Delsarte–Yudin and Cohn–Woo three-point bounds for 13 axes on ℝP² with the Yukawa repulsion exp(−2r)/r

N = 13 undirected axes in ℝ³ act as classical particles. Two at an angle θ have the distance r = sin θ. The energy E sums exp(−2r)/r over all 78 pairs, and E₀ is its minimum.

Bounds are rounded outwards (lower ones down, upper ones up). The percentages that pairs and triples leave or close come from the printed bounds, and shares of the slack are rounded so that they add up.

Write exp(−2r)/r as f(t), with t = cos²θ. The zonal polynomials of ℝP² are P₁ = (3t − 1)/2, P₂ = (35t² − 30t + 3)/8, P₃ = (231t³ − 315t² + 105t − 5)/16, P₄ = (6435t⁴ − 12012t³ + 6930t² − 1260t + 35)/128, … By the addition theorem, each structure factor S_k = 1 + (2/13) Σ_pairs P_k(t) is a sum of squares. For h = Σ c_k P_k,
E = 84.5 c₀ − 6.5 h(1) + Σ_pairs (f − h) + 6.5 Σ_(k≥1) c_k S_k,
so E₀ ≥ 84.5 c₀ − 6.5 h(1) if h ≤ f and c₁, c₂, … ≥ 0.

Where should h touch f? The uniform moments are ⟨t^j⟩ = 1/3, 1/5, 1/7, 1/9, … If S₁ to S_m vanished, a particle's 12 partners would have Σ t^j = 13⟨t^j⟩ − 1 = 10/3, 8/5, 6/7, 4/9, … up to j = m. Rule m, the Gauss or Radau quadrature for these sums, puts w partners at each root t of a polynomial. As f's derivatives are nonnegative, its Hermite interpolant there is an h ≤ f. Each has c_k ≥ 0, and proves E₀ ≥ 6.5 Σ w f. The last column is the rule's own 1 + Σ w P_(m+1)(t), which no real configuration can make negative. All entries are calculated from the unrounded t and w.
m | polynomial | t (w) | f(t) | lower bound | S_(m+1)
1 | 18t − 5 | 5/18 (12) | 0.2150 | 16.77 | −2.9
2 | t(25t − 12) | 0 (5.06), 12/25 (6.94) | 0.1353, 0.3278 | 19.245 | −1.3
3 | 245t² − 150t + 9 | 0.067 (6.71), 0.545 (5.29) | 0.1501, 0.3845 | 19.763 | 1.1
At m = 4, the rule has a root outside (0, 1). Rule 3 has S₅ = 3.8, S₆ = −1.4, S₇ = 0.95, S₈ = 1.0, S₉ = 1.9. Imposing S_k ≥ 0 up to k = 16 gives 19.801.

For an explicit h of degree 3, round the nodes to 0.05, 0.05, 0.55, 0.55 (doubled where h is tangent). Calculated unrounded and shown to 6 decimals, f's divided differences are
order 0: 0.146064, 0.146064, 0.389697, 0.389697
order 1: 0.226734, 0.487266, 1.013921
order 2: 0.521063, 1.053312
order 3: 1.064496
h = 0.146064 + 0.226734(t − 0.05) + 0.521063(t − 0.05)² + 1.064496(t − 0.05)²(t − 0.55)
= 0.134566 + 0.235836t − 0.170859t² + 1.064496t³
= 0.331077 + 0.566493 P₁ + 0.292738 P₂ + 0.073731 P₃.
Here f − h = (t − 0.05)²(t − 0.55)² f⁽⁴⁾(ξ)/24 ≥ 0, h(1) = 1.264039 and E₀ ≥ 19.75.

Could real particles follow rule 3? Call its shells A, B. The polynomials ℓ_a = Σ ℓ_ak P_k that are 1 on shell a and 0 on the others are 0.443 − 1.3965 P₁, 0.557 + 1.3965 P₁. Sums of their products would be uniform averages, so a pair in shell c, at t, would carry 13 Σ ℓ_ak ℓ_bk P_k(t)/n_k − ℓ_a(1)δ_bc − ℓ_b(1)δ_ac triangles with the other sides a and b, where n_k = 1, 5 counts harmonics. The table uses the unrounded t and ℓ.
ab on c | Gram determinant (best signs) | count
AA on A | 0.833 | 2.436
AB on A | 0.42 | 3.277
BB on A | 0.126 | 2.011
AA on B | 0.42 | 4.16
AB on B | 0.126 | 2.553
BB on B | 0.17 | 1.735
The counts aren't all integers.

For three distinct particles x, y, z let u = x·y, v = x·z, p = y·z − uv and q = (1 − u²)(1 − v²). The zonal polynomials of the azimuths about x become Q₀ = 1, Q₁ = p, Q₂ = 2p² − q, Q₃ = 4p³ − 3pq, Q₄ = 8p⁴ − 8p²q + q², Q₅ = 16p⁵ − 20p³q + 5pq², … Averaged over triples, for i, j of the parity of k, M_k[i, j] = 11⟨u^i v^j Q_k⟩ + ⟨u^(i+j) (1 − u²)^k⟩ is positive semidefinite, by the same addition theorem, and the Gram determinant requires q ≥ p². A semidefinite program adds this up to total degree D, and interval arithmetic verifies its bound.
D | moments | nearest shells t (w) with w > 0.06, uncertified | lower bound | seconds
12 | 33 | 0.03 (3.4), 0.08 (1.5), 0.17 (2.1), 0.55 (5) | no gain | 0.5
16 | 63 | 0.01 (2.4), 0.1 (4), 0.31 (0.7), 0.54 (4), 0.62 (0.8) | 19.8312 | 0.6
20 | 107 | …, 0.05 (3.2), 0.17 (2.2), 0.41 (1.1), 0.56 (3.8), 0.65 (0.4) | 19.8678 | 3.9
24 | 168 | …, 0.04 (3), 0.12 (2.3), 0.3 (1.2), 0.53 (2.8), 0.61 (1.9) | 19.8755 | 33

The best of 1000 numerical descents has, numerically, the point group D2h and 5 kinds of site (4 + 4 + 2 + 2 + 1), with t from 0 to 0.650. Its verified energy gives 19.8755 ≤ E₀ ≤ 19.9195. Pairs alone leave 0.59% of the upper bound. Triples close 0% of that at D = 12, 25.5% at D = 16, 56.4% at D = 20 and 62.9% at D = 24, leaving 0.22%.

At D = 20 the gain over pairs (uncertified) falls to 37% without M₁, 30% without M₂, 33% without M₃, 61% without M₄ and 74% without M₅. It stays above 95% without any one of q ≥ p² and M₀. These tests don't cover the other constraints. At D = 24, S₁ to S₇ are 0.0013, 0.0041, 0.0043, 1.5, 2.4, 0.26, 0.40 in the relaxed optimum and 0.0029, 0.0072, 0.020, 1.5, 2.3, 0.15, 0.63 in the trial. On the trial, the certificate's slack comes from M₁ (19%), M₅ (19%), M₆ (16%), M₄ (14%), penalized triangles (13%), M₃ (7%), M₂ (6%) and smaller terms (6%). No pair's slack can exceed the gap, so interval bounds on it show that a ground state has every r ≥ 0.32.